Quantum Max Cut on a graph with 7 vertices and 12 edges

On 7 qubits, hᵢⱼ = (1 − SWAPᵢⱼ)/2 projects on a singlet. Bound the top eigenvalue λ of Σ hᵢⱼ over the 12 edges 1–2, 1–4, 2–3, 2–4, 2–5, 3–4, 3–6, 4–5, 4–6, 5–6, 5–7, 6–7.

Bounds are rounded outwards (lower ones down, upper ones up). Percentages come from the printed bounds, and the share of λ that the matching achieves is rounded down.

Any state's score bounds λ from below. A maximum cut, {1,3,5,7} | {2,4,6}, misses 2–4, 4–6, 5–7, and scores 9/2 as a product state. Singlets on the matching 1–4, 3–6, 5–7 leave 1/4 on the other edges, and score 3 + 9/4 = 5.25.

From above, a star of d edges has Σh ≤ (d+1)/2, so the positive parts of 2⟨h⟩ − 1 form a fractional matching. Its dual, yᵢ + yⱼ ≥ 1 with y = 1/2 on every vertex, gives λ ≤ (12 + 3.5)/2 = 7.75.

Squares of Hermitian operators are nonnegative, and expand by h² = h and {hᵢⱼ, hᵢₖ} = (hᵢⱼ + hᵢₖ − hⱼₖ)/2.
  (8 − 4(h₁₂ + h₂₄ + h₂₅) − 3h₂₃)² = 64 − 26(h₁₂ + h₂₄ + h₂₅) − 21h₂₃ − 6(h₁₃ + h₃₄ + h₃₅) − 8(h₁₄ + h₁₅ + h₄₅), weight 11
  (3 − 2(h₂₃ + h₃₆))² = 9 − 6(h₂₃ + h₃₆) − 2h₂₆, weight 9
  (6 − 4(h₁₄ + h₄₅) − h₄₆)² = 36 − 22(h₁₄ + h₄₅) − 7h₄₆ − 8h₁₅ − 2(h₁₆ + h₅₆), weight 9
  (3 − 2(h₃₄ + h₃₆ + h₄₆))² = 9 − 6(h₃₄ + h₃₆ + h₄₆), weight 37
  (3 − 2(h₅₆ + h₅₇ + h₆₇))² = 9 − 6(h₅₆ + h₅₇ + h₆₇), weight 47
The weighted sum is ≥ 0, with constant 11×64 + 9×9 + 9×36 + 37×9 + 47×9 = 1865. Dropping non-edges, each coefficient of −h should reach 286:
  1–2: 11×26 = 286
  1–4: 11×8 + 9×22 = 286
  2–3: 11×21 + 9×6 = 285, short by 1
  2–4: 11×26 = 286
  2–5: 11×26 = 286
  3–4: 11×6 + 37×6 = 288
  3–6: 9×6 + 37×6 = 276, short by 10
  4–5: 11×8 + 9×22 = 286
  4–6: 9×7 + 37×6 = 285, short by 1
  5–6: 9×2 + 47×6 = 300
  5–7: 47×6 = 282, short by 4
  6–7: 47×6 = 282, short by 4
Since h ≤ 1, λ ≤ (1865 + 20)/286 < 6.5910.

Diagonalization certifies 6.14319 ≤ λ ≤ 6.14320. Measured from the lower end, the stars are 26% off and these squares 7.3%. At level k of a hierarchy, a semidefinite program finds the best sum of squares of degree-k polynomials in Paulis or swaps:
  Pauli level 1 (21 moments): λ ≤ 8.1963, 33% off
  swap level 1 (126 moments): λ ≤ 6.2334, 1.5% off
  Pauli level 2 (126 moments): λ ≤ 6.1839, 0.66% off
  swap level 2 (231 moments, 1 s): λ ≤ 6.14320, <0.001% off

Uncertified ⟨h⟩ at swap level 1 (in brackets, the top eigenstate): 0.67 (0.69) on 1–2, 0.69 (0.65) on 1–4, 0.65 (0.64) on 2–3, 0.09 (0.05) on 2–4, 0.61 (0.64) on 2–5, 0.40 (0.49) on 3–4, 0.61 (0.49) on 3–6, 0.65 (0.69) on 4–5, 0.39 (0.36) on 4–6, 0.32 (0.32) on 5–6, 0.48 (0.30) on 5–7, 0.67 (0.83) on 6–7. The relaxation puts 7.651 on the 21 pairs within {1…7}, where a total spin ≥ 1/2 allows (7 − 1)(7 + 3)/8 = 7.5. That constraint alone gives 6.1970, closing 40% of the gap.

Total spin 7/2 scores 0. For each lower total spin S, the top eigenvalue, and its bound from swap level 1 with ⟨hS²⟩ = S(S+1)⟨h⟩ imposed:
  S = 5/2, irrep [6,1], dimension 7 − 1 = 6: 3.076; bound 3.077
  S = 3/2, irrep [5,2], dimension 21 − 7 = 14: 5.075; bound 5.110
  S = 1/2, irrep [4,3], dimension 35 − 21 = 14: 6.143; bound 6.188
Only S = 1/2 has a bound reaching λ.

By the printed squares alone, the matching achieves 5.25/6.5910 ≥ 79.6% of λ.